Electrons at fillings 2/11, 1/3 and 3/7 of the n = 3 Landau level, with Rytova–Keldysh screening

Spin-polarized electrons on the infinite plane are confined to the n = 3 Landau level, with ν particles per flux quantum. Lengths are in magnetic lengths ℓ, and energies in e²/ℓ. The sheet is polarizable, with screening length 0.4. The pair potential is v(r) = ∫₀^∞ exp(−z) dz/√(r² + 0.16z²), with transform v̂(k) = 2π/(k(1 + 0.4k)). The level's form factor is F = 1 − (3/2)x + (3/8)x² − (1/48)x³, with x = k². We bound ε, the least interaction energy per particle less the uniform mean field, in this projected model.

Bounds are rounded outwards: lower ones and their terms down, and upper ones (the trial states' energies) up. Gaps and percentages come from the printed numbers.

The guiding centres Rⱼ have a structure factor s = ⟨|Σⱼ exp(ik·Rⱼ)|²⟩/N ≥ 0, averaged over angles and without the mean density's peak. Write x = k² and [f] = ∫s f exp(−x/2) dx. A particle has on average aₘ = 2ν − 2(−1)ᵐ + [Lₘ] ≥ 0 partners of relative angular momentum m, with Laguerre's Lₘ(x). The statistics make aₘ = 0 for even m. With U = (1 − (3/2)x + (3/8)x² − (1/48)x³)² v̂/(4π), ε = ε₀ + [U]/2, where ε₀ = −½∫U exp(−x/2) dx = −0.26526, rounded down. Since s ≥ 0, any W ≤ U has [W] ≤ [U]. A certificate is a W whose moment the constraints bound from below. Interval arithmetic proves each inequality for all x > 0.

Those are the pair constraints. For three-fermion operators O, ⟨O†O + OO†⟩ ≥ 0 gives matrix conditions on the same unknowns. T2 is for a pair with odd m and a hole with angular momentum j about it, up to some m + j. Its diagonal is aₘ/4 + [ψ] ≥ 1, where ψ = 2(i!/(i + l)!) xˡ Lᵢ⁽ˡ⁾(x)² exp(−x/2), i = min(m, j) and l = |m − j|. T1 is for three particles, up to some total angular momentum, and starts with 3a₁ + a₃ ≥ 16 − 16/(3ν).

ν = 2/11.
W = 0.0357L₀ + 0.0128L₂ + 0.0057L₃ + 0.0161L₄ + 0.0125L₅ + 0.022L₆ + 0.007L₇ = 0.1118 − 0.3506x + 0.7285x²/2 − 0.8801x³/6 + 0.6536x⁴/24 − 0.2915x⁵/120 + 0.071x⁶/720 − 0.007x⁷/5040 ≤ U

x | 0.5 | 0.8 | 2 | 4 | 7 | 9.8 | 15
U | 0.0641 | 0.0004 | 0.1004 | 0.0154 | 0.2745 | 0.5196 | 2.801
W | 0.0109 | −0.0003 | 0.0583 | 0.0151 | 0.2114 | 0.5121 | 1.729

So [W] = 0.1228 − 0.2236ν + 0.0057a₃ + 0.0125a₅ + 0.007a₇, and ε ≥ −0.26526 + 0.04107 = −0.22419.

ν = 1/3.
W = 0.02L₀ + 0.0131L₂ + 0.0083L₄ + 0.0042L₅ + 0.0166L₆ + 0.0039L₇ = 0.0661 − 0.2073x + 0.4358x²/2 − 0.5437x³/6 + 0.4148x⁴/24 − 0.1857x⁵/120 + 0.0439x⁶/720 − 0.0039x⁷/5040 ≤ U

x | 0.5 | 0.8 | 2 | 4.9 | 7 | 10.9 | 15
U | 0.0641 | 0.0004 | 0.1004 | 0.0049 | 0.2745 | 0.3228 | 2.801
W | 0.0066 | −0.0001 | 0.0290 | 0.0048 | 0.2351 | 0.3213 | 2.288

So [W] = 0.0998 − 0.1322ν + 0.0042a₅ + 0.0039a₇, and ε ≥ −0.26526 + 0.02786 = −0.23740.

ν = 3/7. Use T2 for m = 5 and j = 4, with ψ = (2/5)x(5 − 10x + 5x² − (5/6)x³ + (1/24)x⁴)² exp(−x/2). The optimum with pair constraints alone violates it, with a₅/4 + [ψ] = 0.584.
W = 0.01863L₀ + 0.01149L₂ + 0.00766L₄ + 0.0046475L₅ + 0.01592L₆ + 0.00285L₇ + 0.00539ψ = 0.0611975 − 0.1923275x + 0.402575x²/2 − 0.495265x³/6 + 0.3694475x⁴/24 − 0.1600175x⁵/120 + 0.03587x⁶/720 − 0.00285x⁷/5040 + 0.00539ψ ≤ U

x | 0.5 | 0.8 | 2 | 4.6 | 7 | 10.3 | 15
U | 0.0641 | 0.0004 | 0.1004 | 6×10⁻⁶ | 0.2745 | 0.4501 | 2.801
W | 0.0071 | −0.0002 | 0.0297 | −4×10⁻⁶ | 0.2245 | 0.4499 | 2.801

So [W] = 0.097795 − 0.122395ν + 0.0033a₅ + 0.00285a₇ + 0.00539(a₅/4 + [ψ] − 1), and ε ≥ −0.26526 + 0.02267 = −0.24259.

Upper bounds come from Hartree–Fock states. Uniform occupation gives νε₀, and each density wave adds its direct energy less its exchange.

State | ν = 2/11 | ν = 1/3 | ν = 3/7
uniform occupation | −0.0482 | −0.0884 | −0.1136
stripes | −0.1819 (period 7.1) | −0.2089 (period 7.1) | −0.2196 (period 7.2)
triangular Wigner crystal | −0.1886 | −0.1915 | −0.2066
triangular crystal of 2-particle bubbles | −0.1979 | −0.2048 | −0.2049
triangular crystal of 3-particle bubbles | −0.1668 | −0.2160 | −0.2176
triangular crystal of 4-particle bubbles | −0.1200 | −0.2097 | −0.2212
triangular crystal of 5-particle bubbles | – | −0.1924 | −0.2166

Optimized lower bounds follow, first from the pair constraints up to a given m, and last with one group of them left out.

Constraints | ν = 2/11 | ν = 1/3 | ν = 3/7 | Time
s ≥ 0 alone | −0.2653 | −0.2653 | −0.2653 | –
m ≤ 1 | −0.2653 | −0.2653 | −0.2653 | 0.1 s
m ≤ 3 | −0.2653 | −0.2653 | −0.2653 | 0.2 s
m ≤ 5 | −0.2653 | −0.2653 | −0.2653 | 0.1 s
m ≤ 7 | −0.2237 | −0.2373 | −0.2434 | 0.2 s
m ≤ 11 | −0.2146 | −0.2360 | −0.2431 | 0.3 s
m ≤ 15 | −0.2146 | −0.2359 | −0.2430 | 0.2 s
m ≤ 19 | −0.2145 | −0.2359 | −0.2430 | 0.2 s
pairs and T1 to 15 | −0.2145 | −0.2359 | −0.2373 | 0.4 s
pairs and T2 to 4 | −0.2145 | −0.2354 | −0.2430 | 0.3 s
pairs and T2 to 10 | −0.2144 | −0.2309 | −0.2362 | 0.6 s
pairs and T1 to 15 and T2 to 16 | −0.2139 | −0.2296 | −0.2346 | 3.0 s
m ≤ 19 without the statistics' zeros | −0.2146 | −0.2361 | −0.2431 | –
m ≤ 19 without aₘ ≥ 0 | −0.2359 | −0.2413 | −0.2448 | –

With gaps relative to the best trial state's gain over uniform occupation:
At ν = 2/11, −0.2139 ≤ ε ≤ −0.1979 (11%); T1 and T2 close 3.6% of the gap that pairs leave.
At ν = 1/3, −0.2296 ≤ ε ≤ −0.2160 (11%); T1 and T2 close 32% of the gap that pairs leave.
At ν = 3/7, −0.2346 ≤ ε ≤ −0.2212 (12%); T1 and T2 close 39% of the gap that pairs leave.

The first amplitudes at the relaxations' optima are uncertified, and 0 means under 0.0005.

m | 1 | 3 | 5 | 7
pseudopotential Vₘ | 0.315 | 0.278 | 0.252 | 0.218
ν = 2/11: aₘ with pair constraints | 0.53 | 0 | 0 | 0
with T1 and T2 | 0.50 | 0 | 0 | 0
in the best trial state | 1.00 | 0.001 | 0.01 | 0.09
ν = 1/3: aₘ with pair constraints | 2.01 | 0 | 0 | 0
with T1 and T2 | 1.56 | 0.59 | 0.17 | 0
in the best trial state | 1.51 | 0.60 | 0.45 | 0.94
ν = 3/7: aₘ with pair constraints | 2.00 | 1.32 | 0 | 0
with T1 and T2 | 1.89 | 1.08 | 0.77 | 0.57
in the best trial state | 1.84 | 1.15 | 1.10 | 1.25